Enclosing the natural occupation numbers of GeBr

GeBr has a bond of 2.35 Å, with z pointing from Ge to Br. Ĥ is the Coulomb Hamiltonian of 11 electrons (56 more are frozen) in 8 orbitals: 13σ² 14σ² 7π⁴ 15σ² 8π¹ of Hartree–Fock (ROHF) in cc-pVTZ, and the 2 virtual combinations closest to the STO-3G space. Its rounded integrals define a finite-basis problem, not the continuum one. Energies are in mEh, with totals counted from E(ROHF) = −4647.888 Eh. The spin-averaged Fock levels are 13σ −998 (91% on Br), 14σ −614 (71% on Ge), 7π −426/−424, 15σ −409 (51% on Br), 8π −115/65 and 16σ 219 (72% on Ge). Percentages are uncertified weights of orbitals on atoms and, below, of vectors in excitations i → a of the ROHF determinant (only the largest are listed).

ψ is the lowest of 252 ²B₁ states (in C₂v), and n₁ ≥ … ≥ n₈ are the eigenvalues of its spin-summed one-electron density matrix. Given sharp floors L under its energy and β under the next level, bound them from the energies E and occupations of trial states φ: Ritz vectors in the Hartree–Fock determinant's Krylov spaces. Bounds are rounded outwards. Widths are taken from the printed bounds; other table entries, intermediate steps and diagnostics use unrounded values.

As an exception, sums of occupations come from their rounded bounds. The margin (±) from Weyl's inequality is rounded up.

The second ²B₁ level (89% 7π → 8π), rounded down, is β = 191. A verified Cholesky factorization of Ĥ − β plus a rank-one term proves that only ψ lies below it (this step needs the whole matrix, and is not timed below). A converged Temple bound gives L ≈ −27.2482. By Eckart, the angle between φ and ψ has sin²θ ≤ (E − L)/(β − L). Half of any orbital's occupation is a probability, sin²α, and no measurement separates two states by more than their angle, so α moves by at most θ. By min–max this holds for each n_k.

Krylov 4 lies 0.50958 above L, so θ ≤ arcsin √(0.50958/218.248) ≈ 0.04834. Its n₇ = 0.0353 has α = 0.1333, so ψ's lies between 2 sin²(0.1333 − θ) and 2 sin²(0.1333 + θ), in [0.014, 0.066]. Its n₅ = 1.9613 has α = 1.4312, so ψ's lies between 2 sin²(1.4312 − θ) and 2 sin²(1.4312 + θ), in [1.930, 1.984]. Weyl's inequality with the trace distance gives only n₇ = 0.0353 ± 0.0967, which does not even prove it positive. The last column divides by the uncertified true n₇ = 0.0387.
φ | dimension | ms to find φ | E − L | θ ≤ | true θ (uncertified) | n₅ of φ | of ψ | n₇ of φ | of ψ | width/n₇
ROHF | 1 | <0.1 | 27.2 | 0.362 | 0.19 | 2 | [1.750, 2] | 0 | [0, 0.250] | 6.5
Krylov 2 | 2 | 0.4 | 4.19 | 0.140 | 0.081 | 1.9785 | [1.884, 2] | 0.0236 | [0, 0.121] | 3.1
Krylov 4 | 4 | 0.7 | 0.510 | 0.0484 | 0.036 | 1.9613 | [1.930, 1.984] | 0.0353 | [0.014, 0.066] | 1.3
Krylov 6 | 6 | 0.9 | 0.141 | 0.0255 | 0.021 | 1.9585 | [1.942, 1.972] | 0.0388 | [0.026, 0.055] | 0.75
Krylov 8 | 8 | 1 | 0.0281 | 0.0114 | 0.0086 | 1.9587 | [1.951, 1.965] | 0.0389 | [0.032, 0.046] | 0.36
Krylov 12 | 12 | 2 | 0.000561 | 0.00161 | 0.00096 | 1.9594 | [1.9584, 1.9603] | 0.0387 | [0.0377, 0.0396] | 0.049

With Krylov 12's θ ≤ 0.00161:
occupation | φ's natural orbital | in φ | α | in ψ
n₁ | 95% 13σ | 1.9997 | 1.5593 | [1.99965, 1.99981]
n₂ | 100% 7π | 1.9970 | 1.5321 | [1.99675, 1.99726]
n₃ | 100% 7π | 1.9918 | 1.5067 | [1.99137, 1.99220]
n₄ | 61% 14σ | 1.9843 | 1.4819 | [1.9836, 1.9849]
n₅ | 65% 15σ | 1.9594 | 1.4278 | [1.9584, 1.9603]
n₆ | 100% 8π | 1.0027 | 0.7868 | [0.9995, 1.0060]
n₇ | 100% 8π | 0.0387 | 0.1395 | [0.0377, 0.0396]
n₈ | 100% 16σ | 0.0264 | 0.1152 | [0.0257, 0.0272]

The weak occupations, from n₇ on, add up to [0.0634, 0.0668], while 11 less the others gives [0.059, 0.071]. Between 0.02 and 1.98, a common rule for choosing active orbitals, lie n₅ to n₈, and provably no others. Lowering L by 0.1 would widen n₇ to [0.027, 0.052], by 1 to [0.010, 0.085] and by 10 to [0, 0.236].

Varying Ge–Br, with new orbitals, Krylov 12 gives:
Ge–Br | E − L | β − L | θ ≤ | n₅ of φ | of ψ | n₇ of φ | of ψ
2.00 Å | 0.000306 | 270 | 0.00107 | 1.9649 (15σ) | [1.9643, 1.9655] | 0.0371 (8π) | [0.0365, 0.0378]
2.35 Å | 0.000561 | 218 | 0.00161 | 1.9594 (15σ) | [1.9584, 1.9603] | 0.0387 (8π) | [0.0377, 0.0396]
2.70 Å | 0.00258 | 174 | 0.00385 | 1.9540 (15σ) | [1.9516, 1.9563] | 0.0385 (16σ) | [0.0363, 0.0407]
3.20 Å | 0.00626 | 127 | 0.00704 | 1.9479 (14σ) | [1.9433, 1.9523] | 0.0524 (16σ) | [0.0480, 0.0570]
3.80 Å | 0.0123 | 90 | 0.0118 | 1.9453 (14σ) | [1.937, 1.953] | 0.0605 (16σ) | [0.052, 0.069]